Rydberg blockade on a 6×2 array, at detuning Δ = 6

12 atoms sit on a square grid of spacing 1:
  1  2
  3  4
  5  6
  7  8
  9 10
 11 12
A radius of 1.6 blockades 26 pairs. No such pair may be doubly excited. In units of half the Rabi frequency, H = −Σ σˣᵢ − Δk on the allowed configurations, where k counts excited atoms and Δ = 6. Bound the lowest energy E₀.

Bounds, including those on Hψ/ψ, ⟨k⟩ and the cliques' levels, are rounded outwards (lower ones down, upper ones up). Widths come from the printed bounds.

Keeping the blockade only inside the cliques {1,2,3,4}, {5,6,7,8}, {9,10,11,12} enlarges the space, which can only lower the energy. Each clique is then a superatom whose drive grows as √size, with lowest level −(6 + √(36 + 4×4))/2 > −6.606, so E₀ ≥ −3×6.606 = −19.818.

Off-diagonal elements are ≤ 0, so E₀ ≥ min Hψ/ψ for any ψ > 0 (Barta). The N(k) configurations with k excitations leave at most F(k) atoms free to be excited. Take ψ = 1.65ᵏ. Then Hψ/ψ (last column) is lowest for an excited set that leaves the most free:
k | N | such a set | its free atoms | F | −k/1.65 − 6k − 1.65F ≥
0 | 1 | {} | {1…12} | 12 | −19.8
1 | 12 | {1} | {5…12} | 8 | −19.81
2 | 40 | {1,5} | {9,10,11,12} | 4 | −19.82
3 | 32 | {1,5,9} | {} | 0 | −19.82
So this ψ gives E₀ ≥ −19.82. From above, ψ = 2.5ᵏ weights the rows by N×6.25ᵏ ≈ 1, 75, 1563, 7813. The unrounded weights give ⟨k⟩ ≥ 2.818, so E₀ ≤ −(6 + 2/2.5)⟨k⟩ ≤ −19.16.

Now let ψ be any function of k. Barta gives E₀ ≥ −19.82 if every ratio r(k) = ψ(k+1)/ψ(k) has F(k)r(k) ≤ 19.82 − 6k − k/r(k−1). Rounding each down:
  r(0) = 19.82/12 → 1.651
  r(1) = (19.82 − 6 − 1/1.651)/8 → 1.651
  r(2) = (19.82 − 12 − 2/1.651)/4 → 1.652
and finally 19.82 − 18 − 3/1.652 ≈ 0.0040 ≥ 0. This is a tridiagonal eigenproblem with squared off-diagonals (k+1)F(k) = 12, 16, 12. Rayleigh's upper bound replaces F(k) by its mean (k+1)N(k+1)/N(k), giving 12, 2²×40/12 ≈ 13.3, 3²×32/40 ≈ 7.20.

Barta's and Rayleigh's bounds, each optimized separately, with parameters counted after symmetry and widths relative to the 1.4293 that driving provably gains below −18:
  ψ(k), from the two tridiagonal eigenvalues (3 parameters): [−19.8167, −19.1774], 45%
  a factor per excited atom (3 parameters): [−19.8167, −19.3658], 32%
  × a function of k (5 parameters): [−19.8095, −19.3668], 31%
  × a factor per free atom (7 parameters): [−19.4600, −19.4255], 2.4%
  eigenvector (all 85 configurations): [−19.4294, −19.4293]

Eigenvectors also give E₀ ≥ −18.7329 at Δ = 5.75 and −20.1293 at 6.25. By concavity in Δ, the ground state's ⟨k⟩ lies between 4(19.4293 − 18.7329) = 2.7856 and 4(20.1293 − 19.4293) = 2.8. So a measurement finds one of the 32 maximum independent sets with probability ≥ ⟨k⟩ − 2 ≥ 0.7856 (numerically 0.81).